Spectral gap of a quantum graph with 13 vertices and 21 wires

The wires are AB, AL, BL, CF, EH, FG, FJ, HI, HJ, IL, KM of length 1; AJ, BC, CD, CG, DE, DI, EF, EK, GJ, IK of length 2. The Hamiltonian is −d²/dx², with ψ continuous and outgoing slopes that add up to zero at each vertex, so λ₁ = 0. Bound the gap λ₂. How far does it fall when a wire is cut at its midpoint?

Bounds are rounded outwards (lower ones down, upper ones up). Percentages and ratios come from the printed bounds.

Cutting KM disconnects the graph, so rearrangement compares it only with an interval of the same length 31 (Nicaise): λ₂ ≥ π²/961 ≥ 0.0102.

From above, take ψ linear on each wire, with A = −3, B = −3, C = −4, D = 1, E = 3, F = −3, G = −5, H = 1, I = 3, J = −3, K = 10, L = −1, M = 12.

wire | ℓ | ∫ψ′² | ∫ψ | ∫ψ²
AB | 1 | 0 | −3 | 9
AJ | 2 | 0 | −6 | 18
AL | 1 | 4 | −2 | 13/3
BC | 2 | 1/2 | −7 | 74/3
BL | 1 | 4 | −2 | 13/3
CD | 2 | 25/2 | −3 | 26/3
CF | 1 | 1 | −7/2 | 37/3
CG | 2 | 1/2 | −9 | 122/3
DE | 2 | 2 | 4 | 26/3
DI | 2 | 2 | 4 | 26/3
EF | 2 | 18 | 0 | 6
EH | 1 | 4 | 2 | 13/3
EK | 2 | 49/2 | 13 | 278/3
FG | 1 | 4 | −4 | 49/3
FJ | 1 | 0 | −3 | 9
GJ | 2 | 2 | −8 | 98/3
HI | 1 | 4 | 2 | 13/3
HJ | 1 | 16 | −1 | 7/3
IK | 2 | 49/2 | 13 | 278/3
IL | 1 | 16 | 1 | 7/3
KM | 1 | 4 | 11 | 364/3
all | 31 | 287/2 | −3/2 | 1570/3

With its mean removed, λ₂ ≤ (287/2)/(1570/3 − (−3/2)²/31) = 53382/194653 ≤ 0.2743.

On all such functions, ∫ψ′² − 0.27∫ψ² has the diagonal (2.14, 2.14, 1.87, 0.96, 1.87, 3.05, 1.55, 2.73, 2.46, 2.46, 1.55, 2.73, 0.91) and the off-diagonals −1.045 for ℓ = 1 and −0.59 for ℓ = 2. Of its pivots 2.14, 1.63, 1.66, 0.750, 1.41, 1.65, −0.338, 3.44, 3.50, 5.22, 1.22, 0.934, 0.0043, one is negative, so these functions' gap exceeds 0.27. The rest of a general ψ vanishes at the vertices, adds its energy without a cross term, and costs at least π²/4. By Cauchy–Schwarz, 1/λ₂ ≤ 1/0.27 + 4/π², so λ₂ ≥ 0.2433. Dividing the wires into equal elements, the same two arguments give:

length | nodes | lower | upper | width/upper | time
1 | 23 | 0.2536 | 0.2604 | 2.6% | 2 ms
1/2 | 54 | 0.2546 | 0.2563 | 0.66% | 4 ms
1/4 | 116 | 0.25484 | 0.25526 | 0.16% | 10 ms
1/8 | 240 | 0.25489 | 0.25500 | 0.043% | 40 ms

On a wire of length ℓ, a solution of energy k² is fixed by its end values, which allows an exact count. The number of levels below k² is Σ⌊kℓ/π⌋ plus the number of negative Gaussian pivots of the vertex matrix with diagonal Σ cot kℓ and off-diagonals −1/sin kℓ.

Here every kℓ is below π, so only the pivots count.

k | pivots, A to M | count
0.50488 | 4.25, 3.24, 3.26, 1.46, 2.74, 3.20, −0.855, 6.43, 6.58, 9.69, 2.39, 1.88, 8.9×10⁻⁵ | 1
0.5049 | 4.25, 3.24, 3.26, 1.46, 2.74, 3.20, −0.856, 6.43, 6.58, 9.69, 2.39, 1.88, −8.9×10⁻⁵ | 2

The count alone gives 0.254903 ≤ λ₂ ≤ 0.254925, and its lower bound is 25 times the first one.

A cut only removes a constraint, so it cannot raise λ₂. The same count is repeated for each wire that lies on a loop.

cut | trial ψ at its vertices | new λ₂ ≥ | new λ₂ ≤ | change of midpoint
EK | 3, 10 | 0.14506 | 0.14507 | −43%
IK | 3, 10 | 0.14041 | 0.14042 | −45%
EF | 3, −3 | 0.18744 | 0.18745 | −26%
CD | −4, 1 | 0.18451 | 0.18452 | −28%
HJ | 1, −3 | 0.18278 | 0.18279 | −28%
IL | 3, −1 | 0.14570 | 0.14571 | −43%
AL | −3, −1 | 0.24156 | 0.24157 | −5.2%
BL | −3, −1 | 0.23771 | 0.23772 | −6.7%
DE | 1, 3 | 0.23616 | 0.23617 | −7.4%
DI | 1, 3 | 0.23678 | 0.23679 | −7.1%
EH | 3, 1 | 0.22689 | 0.22690 | −11%
FG | −3, −5 | 0.24167 | 0.24168 | −5.2%
GJ | −5, −3 | 0.24380 | 0.24381 | −4.4%
HI | 1, 3 | 0.23329 | 0.23330 | −8.5%
BC | −3, −4 | 0.20256 | 0.20257 | −21%
CF | −4, −3 | 0.25107 | 0.25108 | −1.5%
CG | −4, −5 | 0.25284 | 0.25285 | −0.81%
AB | −3, −3 | 0.25459 | 0.25460 | −0.13%
AJ | −3, −3 | 0.22371 | 0.22372 | −12%
FJ | −3, −3 | 0.25263 | 0.25264 | −0.89%

Among these, the largest fall is 45%, for IK.